Lowest level of a quantum-well structure with 250 meV barriers

In this cross-section the outer rectangles reach to infinity. The inner columns are 4, 3 and 4 nm wide, and the inner rows, from the top, 3, 4 and 5 nm high.

  1   [2]   3    4    5
  6   [7]  [8]  [9]  10
 11   12   13  [14]  15
 16  [17] [18] [19]  20
 21   22  [23]  24   25

Brackets mark the well material, with V = 0 and effective mass m = 0.067. Elsewhere V = 250 meV and m = 0.092. Bound the lowest level E of −∇·c∇ + V in the plane, where c = (38.1/m) meV·nm², and its binding energy below the continuum of the quantum wells. Where is the coarse lower bound's slack?

Bounds, including those on the binding energy, are rounded outwards (lower ones down, upper ones up). Gaps and binding energies come from the printed bounds.

In meV and nm, c = 568.7 in the well and 414.1 outside. Motion along any one column or row costs at least that line's one-dimensional lowest level ε.

line | well widths | ε ≥
column 1, 6, 11, 16, 21 | no well | 250
column 2, 7, 12, 17, 22 | unbounded and 5 nm | 0
column 3, 8, 13, 18, 23 | 3 nm and unbounded | 0
column 4, 9, 14, 19, 24 | 12 nm | 23.2
column 5, 10, 15, 20, 25 | no well | 250
row 1, 2, 3, 4, 5 | 4 nm | 96.2
row 6, 7, 8, 9, 10 | 11 nm | 26.4
row 11, 12, 13, 14, 15 | 4 nm | 96.2
row 16, 17, 18, 19, 20 | 11 nm | 26.4
row 21, 22, 23, 24, 25 | 3 nm | 125.4

The outermost lines put the continuum's edge between 96.292 and 96.293. With ε as the potential along the other axis, and the smaller c throughout, the adiabatic bound is E ≥ 27.6 by columns and 63.9 by rows. Hard walls around an 11×5 nm rectangle give E ≤ 568.7×146π²/3025 ≤ 271.0, too high to show binding.

Hersch's method gives each shared border its own number p, and adds p∫ψ² over that border to the energy on one side and −p∫ψ² on the other, which changes nothing in total. Each rectangle then separates into intervals with these Robin coefficients at their ends (c∂ψ/∂n + pψ = 0), and E is at least the lowest rectangle's level. The table gives each interval's two coefficients and its ground state, with rounded constants and coordinates measured within the rectangle, and adds up the exact levels, each rounded down.

rectangle | x ends: ground state | y ends: ground state | level ≥
1 | (open, −266): exp(0.642x) | (−20, open): exp(−0.0483y) | 250 − 170.9 − 1.0 = 78.1
2 | (266, 160): cos(0.381x − 0.89) | (−56, open): exp(−0.0985y) | 82.5 − 5.6 = 76.9
3 | (−160, −8): cosh(0.448(3−x) − 0.043) | (−192, open): exp(−0.464y) | 250 − 83.2 − 89.1 = 77.7
4 | (8, 178): sin(0.270(4−x) + 0.56) | (−290, open): exp(−0.700y) | 250 + 30.2 − 203.1 = 77.1
5 | (−178, open): exp(−0.430x) | (−200, open): exp(−0.483y) | 250 − 76.6 − 96.6 = 76.8
6 | (open, −282): exp(0.681x) | (46, 20): cos(0.224y − 0.46) | 250 − 192.1 + 20.8 = 78.7
7 | (282, −72): sin(0.140x + 0.28) | (176, 56): cos(0.340y − 0.74) | 11.1 + 65.7 = 76.8
8 | (72, −64): sinh(0.0971x + 1.0) | (96, 192): cos(0.381y − 0.42) | −5.4 + 82.4 = 77.0
9 | (64, 264): cos(0.324x − 0.33) | (−86, 290): sin(0.176(3−y) + 0.33) | 59.6 + 17.6 = 77.2
10 | (−264, open): exp(−0.637x) | (−86, 200): sinh(0.0818(3−y) + 0.17) | 250 − 168.3 − 2.8 = 78.9
11 | (open, −194): exp(0.468x) | (−168, −46): cosh(0.446(4−y) − 0.25) | 250 − 90.9 − 82.3 = 76.8
12 | (194, −46): sin(0.158x + 0.33) | (−262, −176): cosh(0.662(4−y) − 0.76) | 250 + 10.3 − 181.7 = 78.6
13 | (46, −146): cosh(0.392x + 0.29) | (−194, −96): cosh(0.512(4−y) − 0.49) | 250 − 63.7 − 108.5 = 77.8
14 | (146, 276): cos(0.377x − 0.60) | (−64, 86): sinh(0.0836(4−y) + 0.62) | 80.8 − 4.0 = 76.8
15 | (−276, open): exp(−0.666x) | (−16, 86): cos(0.167y + 0.23) | 250 − 184.0 + 11.5 = 77.5
16 | (open, −304): exp(0.734x) | (194, 168): cos(0.355y − 0.92) | 250 − 223.2 + 52.1 = 78.9
17 | (304, −74): sin(0.143x + 0.26) | (182, 262): cos(0.339y − 0.76) | 11.5 + 65.2 = 76.7
18 | (74, 10): cos(0.212x − 0.55) | (132, 194): cos(0.301y − 0.66) | 25.4 + 51.5 = 76.9
19 | (−10, 286): sin(0.257(4−x) + 0.47) | (196, 64): cos(0.264y − 0.92) | 37.6 + 39.6 = 77.2
20 | (−286, open): exp(−0.691x) | (204, 16): sin(0.251y + 0.47) | 250 − 197.6 + 26.0 = 78.4
21 | (open, −184): exp(0.444x) | (open, −194): exp(0.468y) | 250 − 81.8 − 90.9 = 77.3
22 | (184, −196): cosh(0.474x + 1.7) | (open, −182): exp(0.439y) | 250 − 93.1 − 80.0 = 76.9
23 | (196, 182): cos(0.435x − 0.67) | (open, −132): exp(0.232y) | 107.5 − 30.7 = 76.8
24 | (−182, 172): cosh(0.440(4−x) + 1.8) | (open, −196): exp(0.473y) | 250 − 80.3 − 92.8 = 76.9
25 | (−172, open): exp(−0.415x) | (open, −204): exp(0.493y) | 250 − 71.5 − 100.5 = 78.0

Hence E ≥ 76.7, set by rectangle 17. Subdividing tightens this. Each row below uses the optimal p on its grid for the lower bound, and Rayleigh–Ritz with piecewise biquadratic functions for the upper one. Those end in exponential tails.

parts per inner side | per open side | numbers p | lower | upper | gap/binding | time
1 | 1 | 40 | 77.11 | 81.56 | 26% | 10 ms
2 | 2 | 180 | 78.46 | 79.29 | 4.8% | 30 ms
4 | 4 | 760 | 78.90 | 79.12 | 1.3% | 80 ms
8 | 8 | 3120 | 79.045 | 79.099 | 0.31% | 0.4 s
16 | 17 | 13284 | 79.083 | 79.097 | 0.081% | 2.6 s

It binds by 17.195 to 17.210 meV (the table divides by the first), where the adiabatic bound allows 32.4 and the certificate 19.6.

With undivided rectangles, the best p makes all 25 levels equal, and their Lagrange multipliers act as probabilities. On the best trial state the 25 inequalities have a total slack of 79.097 − 77.11 ≈ 2.0. The shares, uncertified, are:

rectangle | multiplier | trial probability | slack
18 | 24.1% | 25.0% | 11.3%
19 | 23.1% | 23.8% | 17.1%
17 | 13.2% | 13.3% | 2.6%
14 | 12.1% | 11.4% | 6.8%
23 | 8.0% | 7.0% | 6.6%
13 | 3.4% | 3.8% | 12.3%
9 | 2.8% | 2.7% | 1.5%
24 | 2.2% | 2.5% | 16.9%
22 | 2.0% | 2.1% | 11.2%
8 | 1.7% | 1.5% | 3.7%
20 | 1.3% | 1.4% | 0.5%
12 | 1.1% | 1.3% | 0.7%
15 | 1.0% | 1.0% | 0.1%
2 | 1.4% | 0.8% | 2.2%
7 | 0.8% | 0.8% | 1.0%
16 | 0.5% | 0.5% | 0.2%
3 | 0.4% | 0.3% | 3.6%
25 | 0.1% | 0.1% | 0.6%
the other seven together | 0.8% | 0.7% | 1.1%